Spin-polarized electrons in a Landau level at ν = 5/11 with V₁ and V₃ repulsion: bounds in the thermodynamic limit

Spin-polarized electrons are restricted to a Landau level of the infinite plane, at filling ν = 5/11. Pairs of relative angular momentum m have the energies V₁ = 1 and V₃ = 0.75, and the others none. The magnetic length is 1. Bound e, the least energy per particle of a translation-invariant state.

Bounds are rounded outwards (lower ones down, upper ones up). Gaps come from the printed numbers.

Uniform Hartree–Fock has e₀ = 2ν Σ V_m = 35/22. Fourier components b_G of the local filling add Σ b_G² U(G)/(2ν), where U = 4 Σ V_m L_m(G²) exp(−G²/2) = (7 − 13 G² + (9/2) G⁴ − (1/2) G⁶) exp(−G²/2). These periodic states (the crystals are triangular), averaged over translations, bound e from above. Each shows its first shells with |b_G| > 0.002, with U at the unrounded G, and r collects the other shells and the rounding.
Stripes of wave number 1.25, G ≈ 1.25, 2.50, 3.75: e₀ + (11/10)·[2·0.315²·(−1.938) + 2·0.045²·(−0.902) + 2·0.097²·(−0.598) + r] ≤ 1.152, with r ≈ −0.0002.
Electron crystal, G ≈ 1.82, 3.15, 3.63: e₀ + (11/10)·[6·0.198²·(−0.935) + 6·0.044²·(−1.175) + 6·0.008²·(−0.723) + r] ≤ 1.334, with r ≈ −0.0004.
Two-electron bubbles, G ≈ 1.28, 2.22, 2.57: e₀ + (11/10)·[6·0.177²·(−1.948) + 6·0.031²·(−0.650) + 6·0.057²·(−0.978) + r] ≤ 1.132, with r ≈ −0.029.
Three-electron bubbles, G ≈ 1.05, 1.82, 2.10: e₀ + (11/10)·[6·0.173²·(−1.453) + 6·0.039²·(−0.935) + 6·0.060²·(−0.629) + r] ≤ 1.258, with r ≈ −0.02.

The pair projector on m has the Fourier transform 4π L_m(q²) exp(−q²/2), with Laguerre's L_m. A positive-definite interaction costs at least its Hartree energy less its self-energy, which for that projector is ν − (−1)^m per particle. Pairs with even m don't occur, so their energies can be changed freely, and the others can be lowered. So use any pair energies w_m with w_m ≤ V_m for odd m and P(x) = Σ w_m L_m(x) ≥ 0 for x = q² ≥ 0. Then e ≥ −(6/11) Σ_even w_m + (16/11) Σ_odd w_m.
With w₀, …, w₄ = 1.895, 1, 0.787, 0.429, 0.215, Σ w_m L_m(x) = 4.326 − 4.721 x + 3.364 x²/2! − 1.289 x³/3! + 0.215 x⁴/4!. An exact root count shows P ≥ 0, with local minima of 0.0014 at q ≈ 1.50 and 0.026 at q ≈ 3.12. So e ≥ (−6/11)·2.897 + (16/11)·1.429 ≥ 0.498.

The table gives the best such bound, with w_m to six places, as more m are used, so its rows are separate certificates that can beat the more coarsely rounded working above. It also describes the dual optimum (uncertified): the rings where P = 0, which carry all its structure factor, and its pairs per particle in each channel, which would be 10/11 without correlations.
m ≤ | e ≥ | gap | first rings, q | pairs, m = 1, 3, … | time
0 | 0.000 | 247% | – | – | 6 ms
2 | 0.000 | 247% | – | – | 70 ms
4 | 0.499 | 138% | 1.50, 3.12 | 0.50, 0 | 0.3 s
6 | 0.499 | 138% | 1.50, 3.12 | 0.50, 0, 3.05 | 0.3 s
8 | 0.500 | 138% | 1.50, 3.12 | 0.50, 0, 3.04, 0.44 | 0.3 s
12 | 0.533 | 131% | 1.47, 2.83, 3.25 | 0.53, 0, 2.73, 0.58 | 0.3 s
20 | 0.546 | 128% | 1.46, 2.91, 3.40 | 0.55, 0, 2.58, 0.86 | 0.4 s
32 | 0.546 | 128% | 1.45, 2.91, 3.40 | 0.55, 0, 2.58, 0.85 | 1 s
So 0.546 ≤ e ≤ 1.132, with the lower bound from the row m ≤ 20, whose own certificate isn't printed. Gaps are shares of e₀ − 1.132 ≈ 0.459, and include the trial state's error.

Other fillings, with m ≤ 20:
ν | e ≥ | e ≤ | best state tried
1/6 | 0.000 | 0 | Laughlin 1/5 with quasiholes
1/4 | 0.000 | 0.234 | electron crystal
1/3 | 0.062 | 0.661 | two-electron bubbles
2/5 | 0.320 | 0.894 | two-electron bubbles
1/2 | 0.746 | 1.344 | two-electron bubbles